Classical Heisenberg spins on the bcc lattice, with J₁, J₃, J₄ and J₅

The infinite bcc lattice consists of the integer points (x, y, z) with all three coordinates even or all odd, with metric R² = x² + y² + z². Each site has a classical unit vector S in three dimensions, and H = Σ J Sᵢ·Sⱼ, counting each pair once, with couplings labelled by symmetry class.

class | R² | example | pairs per site
1 | 3 | (0,0,0) to (1,1,1) | 4
3 | 8 | (0,0,0) to (2,2,0) | 6
4 | 11 | (0,0,0) to (3,1,1) | 12
5 | 12 | (0,0,0) to (2,2,2) | 4

Bound the ground-state energy per site, E₀, for (J₁, J₃, J₄, J₅) = (6, 5, −3, 3), (−20, 1, 6, 1), (12, −8, −2, 5) and (6, 1, −1, 1).

Decimal bounds are rounded outwards (lower ones down, upper ones up). The field that saturates the spins is rounded up, and gaps come from the printed bounds.

The Luttinger–Tisza method relaxes |S| = 1 on every site to ⟨|S|²⟩ = 1 on average. The energy is then a quadratic form in Fourier modes, so E₀ ≥ min λ(k), where λ is Λ = ½ Σ J e^(ik·r), summed over the separations r. Here k·r = ux + vy + wz.
Λ = 4J₁ cos u cos v cos w + 2J₃(cos 2u cos 2v + cos 2u cos 2w + cos 2v cos 2w) + 4J₄(cos 3u cos v cos w + cos u cos 3v cos w + cos u cos v cos 3w) + 4J₅ cos 2u cos 2v cos 2w

Symmetric points of the zone give:
k₁ = (0°, 0°, 0°): 4J₁ + 6J₃ + 12J₄ + 4J₅
k₂ = (180°, 0°, 0°): 6J₃ + 4J₅ − 4J₁ − 12J₄
k₃ = (90°, 90°, 0°): 4J₅ − 2J₃
k₄ = (90°, 90°, 90°): 6J₃ − 4J₅

For (6, 5, −3, 3), in terms of each class's mean C = ⟨Sᵢ·Sⱼ⟩, the energy per site is E = 24C₁ + 30C₃ − 36C₄ + 12C₅ ≥ −102. A squared sum of the spins a, b, c, … of a cluster is never negative, and averaging it over the cluster's symmetry images constrains these means. Brackets give the classes of its pairs. Elaborate squares can do better than simple ones, but are listed only where they match the best bound from λ.
On the centred tetrahedron a (0,0,0), b (2,2,0), c (1,1,1), d (2,0,2), e (0,2,2) [ac, bc, cd, ce in class 1; ab, ad, ae, bd, be, de in 3], ⟨|a + b + 2c + d + e|²⟩ = 8 + 16C₁ + 12C₃, so L₁ = 2 + 4C₁ + 3C₃ ≥ 0.
On the sites of L₁, L₂ = ⟨|a + b + c + d + e|²⟩ = 5 + 8C₁ + 12C₃ ≥ 0.
On the tetrahedron a (2,0,0), b (0,2,0), c (−1,−1,1), d (1,1,3) [ab in 3; ac, ad, bc, bd in 4; cd in 5], ⟨|a + b − c − d|²⟩ = 4 + 2C₃ − 8C₄ + 2C₅, so L₃ = 2 + C₃ − 4C₄ + C₅ ≥ 0.
On (0,0,0), (1,1,1), (2,2,2) [ab, bc in 1; ac in 5], L₄ = ⟨|a + b + c|²⟩ = 3 + 4C₁ + 2C₅ ≥ 0. So E + 131/4 = 2L₁ + (5/4)L₂ + 9L₃ + (3/2)L₄ ≥ 0.
In floating point, λ = 30, 54, 2, 18 at the symmetric points. A numerical search suggests the line k = (q, 0, 0). Along it, with t = cos q, λ = −48t³ + 64t² + 36t − 22, which is least at t = −0.2245. The least found is −26.3133, at k = (103°, 0°, 0°). A grid of N steps along each reciprocal period misses at most B(2π/N)²/8, where B sums bounds on Λ's second derivatives in those phases. With B = 426, the grids N = 8, 64, 8192 (refined only where needed, in interval arithmetic) have the least λ = −23.7279, −26.2533, −26.313267, and so prove E₀ ≥ −56.6, −26.77, −26.3133, in 0.4 s.
Coplanar spins at azimuth k·r on the site at r, with k = (103°, 0°, 0°), all at polar angle 90° (as whenever none is given), have C = (−0.22495, −0.26586, 0.05981, −0.89879) and E ≤ −26.3132. So −26.3133 ≤ E₀ ≤ −26.3132. Relative to the size of the upper bound, the gaps were 288% (bonds), 24% (squares) and 0.00038% (Luttinger–Tisza, all from the grid and rounding). The lower bound used only ⟨|S|²⟩ = 1, so it holds for every mode. The uniform mode has eigenvalue 30, so at magnetization M, E ≥ −26.3133 + 56.3133M², and a field h ≥ 112.63, which adds −hM, saturates the spins.

For (−20, 1, 6, 1), E = −80C₁ + 6C₃ + 72C₄ + 4C₅ ≥ −162.
On a (1,1,−1), b (2,0,0), c (0,2,0), d (−1,−1,1), e (0,0,2) [ab, ac, de in 1; bc, be, ce in 3; ae, bd, cd in 4; ad in 5], L₅ = ⟨|b + c + d − a − e|²⟩ = 5 − 6C₁ − 2C₃ + 6C₄ − 2C₅ ≥ 0.
On a (0,0,0), b (0,2,0), c (1,1,1), d (3,1,1), e (0,0,2) [ac, bc, ce in 1; ab, ae, cd in a further class 2, with R² = 4; be in 3; ad, bd, de in 4], ⟨|a + b − 2c + d + e|²⟩ = 8 − 12C₁ + 2C₃ + 6C₄, so L₆ = 4 − 6C₁ + C₃ + 3C₄ ≥ 0.
On the sites of L₃, ⟨|a + b + c + d|²⟩ = 4 + 2C₃ + 8C₄ + 2C₅, so L₇ = 2 + C₃ + 4C₄ + C₅ ≥ 0.
On a (−1,1,−1), b (0,0,0), c (2,2,0), d (1,−1,1) [ab, bd in 1; bc in 3; ac, cd in 4; ad in 5], ⟨|a − b + c + d|²⟩ = 4 − 4C₁ − 2C₃ + 4C₄ + 2C₅, so L₈ = 2 − 2C₁ − C₃ + 2C₄ + C₅ ≥ 0. So E + 2955/43 = (107/43)L₅ + (412/43)L₆ + (223/43)L₇ + (163/43)L₈ ≥ 0.
Here λ = 2, 18, 2, 2 at the symmetric points. A numerical search suggests the line k = (q, q, q). Along it, with t = cos q, λ = 32t⁶ + 288t⁵ − 24t⁴ − 296t³ + 2, which is least at t = 0.7783. The least found is −56.9963, at k = (38.9°, 38.9°, 38.9°). With B = 564, the grids N = 8, 64, 8192 have the least λ = −53.7401, −56.9757, −56.9963, and so prove E₀ ≥ −97.3, −57.66, −56.9964, in 0.4 s.
Coplanar spins with k = (38.9°, 38.9°, 38.9°) have C = (0.4713526, 0.0446582, −0.2721356, 0.0094374) and E ≤ −56.9962. So −56.9964 ≤ E₀ ≤ −56.9962. The gaps were 184% (bonds), 21% (squares) and 0.00035% (Luttinger–Tisza, all from the grid and rounding).

For (12, −8, −2, 5), E = 48C₁ − 48C₃ − 24C₄ + 20C₅ ≥ −140.
On the rectangle a (2,0,0), b (0,2,0), c (1,−1,1), d (−1,1,1) [ac, bd in 1; ab, cd in 3; ad, bc in 4], ⟨|b + d − a − c|²⟩ = 4 + 4C₁ − 4C₃ − 4C₄, so L₉ = 1 + C₁ − C₃ − C₄ ≥ 0.
On the tetrahedron a (1,1,−1), b (0,2,0), c (−1,−1,1), d (2,0,2) [ab in 1; ad, bc, cd in 4; ac, bd in 5], ⟨|a + b + c + d|²⟩ = 4 + 2C₁ + 6C₄ + 4C₅, so L₁₀ = 2 + C₁ + 3C₄ + 2C₅ ≥ 0. So E + 68 = 42L₉ + 6L₁₀ + 6(1 − C₃) + 8(1 + C₅) ≥ 0.
Here λ = −4, −52, 36, −68 at the symmetric points. The least found is −68, at k₄.
Coplanar spins with k = (90°, 90°, 90°) have C = (0, 1, 0, −1) and E = −68. So E₀ = −68. The gaps were 106% (bonds) and 0 (squares).

For (6, 1, −1, 1), E = 24C₁ + 6C₃ − 12C₄ + 4C₅ ≥ −46.
On the sites of L₆, ⟨|a + b + 2c − d + e|²⟩ = 8 + 12C₁ + 2C₃ − 6C₄, so L₁₁ = 4 + 6C₁ + C₃ − 3C₄ ≥ 0.
On the sites of L₈, ⟨|a + b − c + d|²⟩ = 4 + 4C₁ − 2C₃ − 4C₄ + 2C₅, so L₁₂ = 2 + 2C₁ − C₃ − 2C₄ + C₅ ≥ 0. So E + 612/35 = (94/35)L₁ + (16/35)L₃ + (36/35)L₁₁ + (124/35)L₁₂ ≥ 0.
Here λ = 22, −2, 2, 2 at the symmetric points. A numerical search suggests the line k = (180° − q, q, q). Along it, with t = cos q, λ = 32t⁶ + 48t⁵ − 24t⁴ − 60t³ + 2, which is least at t = 0.8074. The least found is −14.4448, at k = (143.8°, 36.2°, 36.2°). With B = 150, the grids N = 8, 64, 8192 have the least λ = −14, −14.4355, −14.4448, and so prove E₀ ≥ −25.6, −14.62, −14.4449, in 1 s.
Coplanar spins with k = (143.8°, 36.2°, 36.2°) have C = (−0.5254804, 0.0914276, 0.2077015, 0.0276449) and E ≤ −14.4448. So −14.4449 ≤ E₀ ≤ −14.4448. The gaps were 218% (bonds), 21% (squares) and 0.00069% (Luttinger–Tisza, all from the grid and rounding).